Barta's rule for the spin-1/2 XXZ model on a graph of six sites and twelve bonds

The bonds ⟨ij⟩ are 1–2, 1–3, 1–4, 1–5, 2–5, 2–6, 3–4, 3–5, 3–6, 4–5, 4–6, 5–6. H = Σ J [SᵢˣSⱼˣ + SᵢʸSⱼʸ + Δ SᵢᶻSⱼᶻ], in the sector whose total Sᶻ is N below its maximum. Does Barta's rule, that E₀ ≥ min Hψ/ψ for positive ψ, apply to the lowest level E₀ of the sector named? Enclose that level.
  (a) N = 3; J = 8 on 1–5, 5–6, 4 on 2–5, 3–5, 4–5 and 16 elsewhere; Δ = 1; even under the site swap (1 6)(3 4), even under the site swap (1 6) and odd under ↑ ↔ ↓
  (b) N = 3; J = 4 on 2–5 and 8 elsewhere; Δ = 1; even under the site swap (1 6)(3 4), even under the site swap (1 6) and odd under ↑ ↔ ↓

Bounds are rounded outwards (lower ones down, upper ones up). Percentages come from the rounded numbers as printed.

(a) The amplitudes (with their weights) are ψ₁ on ↓↓↓↑↑↑ (8), ψ₂ on ↓↓↑↑↓↑ (4), ψ₃ on ↓↓↑↑↑↓ (2), ψ₄ on ↓↑↓↑↑↓ (4), ψ₅ on ↓↑↑↑↓↓ (2). The weight w counts the configurations that share an amplitude, up to a sign. H is symmetric for the squared norm Σ wψ², and ⟨H⟩ = Σ wψ(Hψ)/Σ wψ². Now
  (Hψ)₁ = ψ₁ + 2ψ₂ + 8ψ₃ + 4ψ₄ − 8ψ₅
  (Hψ)₂ = 4ψ₁ + 3ψ₂ + 4ψ₃ − 16ψ₄ + 8ψ₅
  (Hψ)₃ = 32ψ₁ + 8ψ₂ − 7ψ₃ + 2ψ₅
  (Hψ)₄ = 8ψ₁ − 16ψ₂ − 7ψ₄ + 2ψ₅
  (Hψ)₅ = −32ψ₁ + 16ψ₂ + 2ψ₃ + 4ψ₄ − 19ψ₅
The rule needs every off-diagonal element of H to be negative or zero. Around ψ₂ → ψ₁ → ψ₃ → ψ₂ the elements are 4, 8, 8. An odd number are positive, and changing the signs of amplitudes keeps the elements' product. So they cannot all be made negative, and the rule does not apply.

For an upper bound, ψ = (1, −1, −1, −1, 3) has Hψ = (−37, 37, 37, 37, −111) and ⟨H⟩ = (−296 − 148 − 74 − 148 − 666)/(8 + 4 + 2 + 4 + 18) = −37. Yet (1, 2, 3, 3, 3) goes to (17, −2, 33, −39, −39), from which the rule would give the false E₀ ≥ −13.

Making every off-diagonal element negative can only lower E₀, as replacing ψ by |ψ| shows, and then the rule holds. That matrix maps (4, 5, 6, 4, 11) to (−158, −177, −232, −162, −445), so E₀ ≥ −81/2 = −40.5. Completing squares keeps the signs:
  ⟨ψ|H + 37|ψ⟩ = (4/15)(16ψ₁ + 4ψ₂ + 15ψ₃ + ψ₅)² + (8/15)(4ψ₁ − 8ψ₂ + 15ψ₄ + ψ₅)² + (176/5)(−2ψ₁ + ψ₂ + ψ₅)² + (432/5)(ψ₁ + ψ₂)² ≥ 0,
so E₀ ≥ −37. The bounds meet, so E₀ = −37.

(b) Now
  (Hψ)₁ = −ψ₁ + 4ψ₂ + 4ψ₃ − 4ψ₅
  (Hψ)₂ = 8ψ₁ − ψ₂ + 4ψ₃ − 8ψ₄ + 4ψ₅
  (Hψ)₃ = 16ψ₁ + 8ψ₂ − 3ψ₃ + 2ψ₅
  (Hψ)₄ = −8ψ₂ − 5ψ₄ + 4ψ₅
  (Hψ)₅ = −16ψ₁ + 8ψ₂ + 2ψ₃ + 8ψ₄ − 11ψ₅
Around ψ₂ → ψ₁ → ψ₃ → ψ₂ the elements are 8, 4, 8, so again the rule does not apply.

For an upper bound, ψ = (2, −3, −1, −3, 7) has Hψ = (−46, 67, 25, 67, −159) and ⟨H⟩ = (−736 − 804 − 50 − 804 − 2226)/(32 + 36 + 2 + 36 + 98) = −385/17 ≤ −22.6470. Yet (1, 1, 3, 3, 3) goes to (3, 7, 21, −11, −11), from which the rule would give the false E₀ ≥ −11/3.

With its off-diagonal elements made negative, H maps (4, 6, 6, 5, 12) to (−100, −150, −154, −121, −296), so E₀ ≥ −77/3 ≥ −25.6667. Better,
  ⟨ψ|H + 23|ψ⟩ = (8/9)(−4ψ₂ + 9ψ₄ + 2ψ₅)² + (2/5)(8ψ₁ + 4ψ₂ + 10ψ₃ + ψ₅)² + (22/1845)(−72ψ₁ + 44ψ₂ + 41ψ₅)² + (16/9307)(227ψ₁ + 146ψ₂)² + (1736/227)ψ₂² ≥ 0,
so E₀ ≥ −23.

Hence −23 ≤ E₀ ≤ −22.6470, a gap of 3.0% of the trial energy's depth below the best unsymmetrized configuration (at −11). Numerically (uncertified) E₀ ≈ −22.6569, so the lower bound has 97% of the slack.